Certified bond orders and charges of acenaphthylene in the Hubbard model

The molecule is C₁₂H₈, with the SMILES C1=Cc2cccc3cccc1c23. Its 12 carbons, numbered in that order, have one π orbital each, and the 14 bonds are 1–2–…–12, 1–11, 3–12 and 7–12. The Hamiltonian is H = −Σ tᵢⱼhᵢⱼ + U Σ nᵢ↑nᵢ↓, where hᵢⱼ = Σσ (c†ᵢσ cⱼσ + h.c.) hops along a bond. The hopping tᵢⱼ is 1.1 on 1–2, 0.9 on 1–11 and 2–3, and 1 on the other bonds, with U = 1.5.

Consider the lowest state of this finite lattice model with 12 π electrons and total spin S = Sᶻ = 0, or the equal mixture if there are several. We bound its expectation values of 12 local operators X, such as h₁₂, n₁₂, n₄↑n₄↓ and S₁·S₂. A bond's order is ⟨hᵢⱼ⟩/2.

Bounds are rounded outwards (lower ones down, upper ones up). Ratios and percentages come from the printed numbers.

The Hückel levels are −2.446, −1.678, −1.666, −1, −0.784, −0.730, 0.336, 1, 1.324, 1.405, 1.890 and 2.350, so 12 free electrons close a shell below a gap of 1.066. Atom by atom, the frontier orbitals are (0.51, 0.51, −0.21, −0.20, 0.06, 0.25, 0.12, 0.25, 0.06, −0.20, −0.21, −0.41) at −0.730 and (0.31, −0.31, −0.27, 0.37, 0.14, −0.42, 0, 0.42, −0.14, −0.37, 0.27, 0) at 0.336. A Lanczos vector of spin 0 over 853,776 determinants shows that the lowest singlet has ⟨H⟩ ≤ −12.5411, against −12.1015 for the best determinant found, a correlation energy of 0.4396. So that singlet's ⟨X⟩ lies between the least and greatest values over all moments that obey its ceiling on ⟨H⟩, make ⟨A†B⟩ a positive semidefinite matrix, and have ⟨A†Z⟩ = 0 for Z = Σnᵢ − 12 and the total Sᶻ and S⁺. They are also invariant under spin rotations and the symmetry (1↔2, 3↔11, 4↔10, 5↔9, 6↔8). A and B run over 1, cᵢσ, nᵢ, nᵢ↑nᵢ↓, cᵢ↑cᵢ↓ and the spins Sᵢ and the families below, together with adjoints, spin-rotated images and i ↔ j.

level | added | moments | ⟨H⟩ ≥ | room under the ceiling | room/correlation energy | seconds for all X
1 | nᵢ↓cᵢ↑ on the 12 atoms | 364 | −12.8525 | 0.3114 | 71% | 2.6
2 | Sᶻᵢcⱼ↑ + S⁻ᵢcⱼ↓ on the 14 bonds | 823 | −12.6834 | 0.1423 | 32% | 13
3 | c†ⱼ↓cᵢ↑cᵢ↓ on the 14 bonds | 1566 | −12.6787 | 0.1376 | 31% | 72
4 | stationarity conditions, ⟨[H, A†B]⟩ = 0, true of any eigenstate, for A and B of the form cᵢ↑ or nᵢ↓cᵢ↑ | 1649 | −12.6701 | 0.1290 | 29% | 74

Each end of each interval on ⟨X⟩ has its own verified certificate.

X | free electrons | level 1 | level 2 | level 3 | level 4 | symmetry-averaged trial state
h₁₂ | 1.685 | [0.84, 1.93] | [1.20, 1.87] | [1.210, 1.863] | [1.346, 1.746] | 1.651
h₁,₁₁ | 0.803 | [0.29, 1.32] | [0.42, 1.13] | [0.434, 1.114] | [0.594, 0.956] | 0.740
h₃₄ | 1.308 | [0.74, 1.60] | [0.97, 1.52] | [0.978, 1.511] | [1.099, 1.383] | 1.300
h₃,₁₂ | 1.048 | [0.59, 1.29] | [0.75, 1.22] | [0.763, 1.212] | [0.866, 1.105] | 1.022
h₄₅ | 1.250 | [0.74, 1.61] | [0.90, 1.49] | [0.910, 1.478] | [1.032, 1.337] | 1.199
h₁₂ − h₁,₁₁ | 0.882 | [−0.36, 1.61] | [0.14, 1.41] | [0.163, 1.400] | [0.428, 1.134] | 0.911
n₄ | 0.924 | [0.68, 1.25] | [0.76, 1.16] | [0.771, 1.150] | [0.905, 1.017] | 0.956
n₁₂ | 1.076 | [0.64, 1.43] | [0.78, 1.32] | [0.787, 1.312] | [0.953, 1.132] | 1.054
n₄↑n₄↓ | 0.214 | [0.03, 0.35] | [0.07, 0.29] | [0.075, 0.282] | [0.114, 0.218] | 0.178
n₁₂↑n₁₂↓ | 0.289 | [0.01, 0.50] | [0.08, 0.41] | [0.085, 0.404] | [0.136, 0.305] | 0.240
S₁·S₂ | −0.266 | [−0.66, 0.66] | [−0.52, −0.18] | [−0.513, −0.189] | [−0.432, −0.250] | −0.363
S₁·S₁₁ | −0.060 | [−0.60, 0.60] | [−0.24, 0.03] | [−0.228, 0.020] | [−0.215, 0.010] | −0.067

Level 2 proves that bond 1–2 has a higher order than 1–11. No level proves that the interaction lowers ⟨n₄↑n₄↓⟩, that the interaction lowers ⟨S₁·S₂⟩, that atom 12 has a negative π charge or that atom 4 has a positive π charge, as in the trial state. Subtracting level 4's intervals of h₁₂ and h₁,₁₁ would give [0.390, 1.152], 1.08 times as wide as bounding the difference itself. Stationarity narrows the intervals by 9% for S₁·S₁₁ up to 70% for n₄.

A worse trial state raises the ceiling. At level 3 the interval for h₁,₁₁ then grows like this:

ceiling raised by | room | interval | width/√room
0 | 0.1376 | [0.434, 1.114] | 1.8
0.1 | 0.2376 | [0.324, 1.214] | 1.8
0.4 | 0.5376 | [0.094, 1.417] | 1.8
2 | 2.1376 | [−0.582, 1.881] | 1.7

From the first row to the third, the width goes as the room to the power 0.49, near the ½ expected if the least energy at fixed ⟨X⟩ is quadratic in ⟨X⟩.